Lowest energy at 10 flux quanta per cell in a square lattice with plane group p4mm

A spinless charge in the infinite plane has H = (−i∇ − A)² + V, with

V = 0.2 C₁ − 0.5 C₂
C₁ = cos 2x + cos 2y
C₂ = cos 2x cos y + cos x cos 2y

Lengths are in units of a/2π and energies of (2πħ/a)²/2m, for a square of side a. Reciprocal vectors G = (h, j) have integer entries, and |G|² = h² + j². The field B = curl A is uniform, and B times the cell's area is 2π × 10. Bound the bottom E₀ of the spectrum.

Bounds are rounded outwards (lower ones down, upper ones up) unless marked ≈, and the factors exp(−X/2) and √(1 − exp(−X)) below are rounded up. Percentages come from the printed numbers.

The cell's area is 4π², so B ≈ 1.5915494, and without V the Landau levels are (2n + 1)B. Term by term V ≥ −(0.2×2 + 0.5×2) = −1.4, and subdividing the cell proves V ≥ v = −0.601. Hence E₀ ≥ B + v ≥ 0.990. By the diamagnetic inequality, E₀ is also at least its value with no field, which plane waves put above −0.034. To mix the two, let K = (−i∇ − A)² ≥ B and write H = 0.9K + (0.1K + V). The bracket is at least the bottom of −0.1∇² + V, which plane waves put above −0.236. So E₀ ≥ 0.9B − 0.236 ≥ 1.196, better than either.

Let P project on the lowest Landau level. It turns a wave exp(iG·r) into exp(−X/2) times a unitary, with X = |G|²/2B. These are the waves of V and V²:

wave | G² | sum of coefficients' sizes ≤ | X | exp(−X/2) ≤
C₁ | 4 | 2 | 1.257 | 0.534
C₂ | 5 | 2 | 1.571 | 0.456
C₃ = cos x + cos y | 1 | 2 | 0.314 | 0.855
C₄ = cos x cos y | 2 | 1 | 0.628 | 0.731
C₅ = cos 2x cos 2y | 8 | 1 | 2.513 | 0.285
C₆ = cos 3x cos y + cos x cos 3y | 10 | 2 | 3.142 | 0.208
C₇ = cos 3x cos 2y + cos 2x cos 3y | 13 | 2 | 4.084 | 0.130
C₈ = cos 4x + cos 4y | 16 | 2 | 5.0265 | 0.082
C₉ = cos 4x cos y + cos x cos 4y | 17 | 2 | 5.34 | 0.070
C₁₀ = cos 3x cos 3y | 18 | 1 | 5.65 | 0.060
C₁₁ = cos 4x cos 2y + cos 2x cos 4y | 20 | 2 | 6.28 | 0.044

So ‖PVP‖ ≤ 0.4×0.534 + 1×0.456 = 0.6696. Each wave leaks out of the level with amplitude √(1 − exp(−X)), so the squared coupling to higher levels is at most (0.4×0.846 + 1×0.891)² ≤ 1.512. It's also at most ‖PV²P‖, and
V² = 0.165 + 0.0625 C₁ − 0.1 C₂ − 0.1 C₃ + 0.125 C₄ + 0.08 C₅ + 0.125 C₆ − 0.1 C₇ + 0.0825 C₈ − 0.1 C₉ + 0.125 C₁₀ + 0.0625 C₁₁
makes that at most 0.165 + 0.125×0.534 + 0.2×0.456 + 0.2×0.855 + 0.125×0.731 + 0.08×0.285 + 0.25×0.208 + 0.2×0.13 + 0.165×0.082 + 0.2×0.07 + 0.125×0.06 + 0.125×0.044 ≤ 0.727. The two blocks of H are at least B − 0.6696 ≥ 0.9219 and 3B + v ≥ 4.1736. The 2×2 matrix with that diagonal and squared coupling 0.727 gives E₀ ≥ 0.711, which is no improvement. From above, the level's Gaussian state damps each wave by exp(−X). Centred at (1/2, 2/3)π, where C₁ ≈ −1.50 and C₂ ≈ 0.50, it gives E₀ ≤ 1.455.

The unitaries for (1, 0) and (0, 1) commute up to exp(±2πi × 1/10), so they reduce to 10×10 clock and shift matrices, times phases exp(iθ₁) and exp(iθ₂). Now let P keep N levels. At each θ, Ritz's method gives an upper bound. Any E < (2N + 1)B + v is a lower one if no eigenvalue falls below it on subtracting [PV²P − (PVP)²]/[(2N + 1)B + v − E] (Schur). The best state's energy is stationary in θ, so a grid of half-spacing δ misses it by at most ½Σ|V(G)|(|h| + |j|)²δ² ≈ 5.30δ², an allowance that the lower bounds include.

N | (2N + 1)B + v | E₀ ≥ | E₀ ≤ | width/(B − E₀) | allowance for θ | time
1 | 4.17 | 1.285 | 1.316 | 11% | 0.00018 | 2.7 s
2 | 7.36 | 1.300 | 1.315 | 5.2% | 0.00018 | 4.2 s
4 | 13.72 | 1.3052 | 1.3068 | 0.56% | 2.0×10⁻⁵ | 10 s
8 | 26.46 | 1.305368 | 1.305392 | 0.0084% | 2.0×10⁻⁵ | 34 s

So 1.305368 ≤ E₀ ≤ 1.305392, and the lattice lowers the energy by between 0.286157 and 0.286182. The lowest level's upper bound alone finds 96% of the proved 0.286157. At other fields:

flux quanta | B | E₀ | B − E₀
0 | 0 | [−0.034, −0.033] | [0.033, 0.034]
5 | 0.7958 | [0.606, 0.608] | [0.187, 0.190]
10 | 1.5915494 | [1.305368, 1.305392] | [0.286157, 0.286182]
20 | 3.1831 | [2.798, 2.799] | [0.384, 0.386]